A particle in a convex pentagon

The vertices are A(0, 0), B(9, 1), C(8, 5), D(1, 5) and E(0, 4). Bound the lowest eigenvalue λ of the continuum −∇² with hard walls.

Bounds are rounded outwards (lower ones down, upper ones up), and mean energies are rounded up. Gaps and errors come from the printed bounds.

Each side has a linear function d that vanishes on it, and a point's distance from it is d/|∇d|.

side | function | length | value at (4, 3) | length/distance
AB | d₁ = 9y − x | √82 | 23 | 82/23
BC | d₂ = 37 − 4x − y | √17 | 18 | 17/18
CD | d₃ = 5 − y | 7 | 2 | 7/2
DE | d₄ = x + 4 − y | √2 | 5 | 2/5
EA | d₅ = x | 4 | 4 | 1

The area is S = 38, the perimeter P = 25.5927, and the last column adds up to Q = 9.4097. As d₁ + 9d₃ + d₅ = 45, the inradius is R ≤ 45/(√82 + 9 + 1) ≤ 2.362. With j = 2.4048255… the first zero of J₀, the classical inequalities for convex regions give:

name | inequality | bound
Hersch | λ ≥ (π/2R)² | 0.4422
Makai | λ ≥ (πP/4S)² | 0.2797
Faber–Krahn | λ ≥ πj²/S | 0.4781
Pólya–Szegő | λ ≤ j²Q/2S | 0.7161
Pólya | λ ≤ (πP/2S)² | 1.120

Next, |∇ψ|² = (∂yψ)² + (∂xψ)². The longest chords in these directions are (44/9)×(0, 1) (between D and (1, 1/9)) and 9×(1, 0) (between B and (0, 1)). On a chord t×v, the squared derivative along v costs at least π²/t², so λ ≥ π²(81/1936 + 1/81) ≥ 0.5347.

Barta's bound is the infimum of −∇²φ/φ for a positive φ. With φ = d₁ d₂^0.8 d₃^0.8 d₄^0.1 d₅^0.9 that ratio is

2.72/d₂² + 0.16/d₃² + 0.18/d₄² + 0.09/d₅² + 8/(d₁d₂) + 14.4/(d₁d₃) + 2/(d₁d₄) + 1.8/(d₁d₅) − 1.28/(d₂d₃) + 0.48/(d₂d₄) + 5.76/(d₂d₅) − 0.16/(d₃d₄) − 0.18/(d₄d₅).

Exact Bernstein coefficients on 22 triangles show it to be at least 0.448. At (3.5, 2.8), where d = (21.7, 20.2, 2.2, 4.7, 3.5), it is 0.4497. This bound is below Faber–Krahn's.

Crouzeix–Raviart elements prove λ₂ ≥ 1.03, so Temple's bound is mean − variance/(1.03 − mean). The trial states are d₁d₂d₃d₄d₅ times a polynomial. The mean energy and variance below belong to the polynomial that is best for Temple, and Rayleigh's upper bound has its own.

degree | terms | mean | variance | Temple | Rayleigh | gap/Rayleigh | time
0 | 1 | 0.7361 | 0.312 | no bound | 0.7361 | – | 5 ms
1 | 3 | 0.6496 | 0.0307 | 0.5688 | 0.6379 | 11% | 6 ms
2 | 6 | 0.6709 | 0.02856 | 0.5913 | 0.6286 | 5.9% | 7 ms
4 | 15 | 0.7125 | 0.03293 | 0.6087 | 0.6230 | 2.3% | 10 ms
6 | 28 | 0.7154 | 0.03172 | 0.6145 | 0.6217 | 1.2% | 30 ms
8 | 45 | 0.7131 | 0.0309 | 0.6155 | 0.62121 | 0.92% | 40 ms

Lehmann–Goerisch with 581 quintic finite-element functions gives 0.6209638 ≤ λ ≤ 0.6209645. Measured from the latter, Temple's error at degree 8 is about 22 times Rayleigh's. At E, with 135.0°, ψ grows as r^1.33, but these polynomials as r².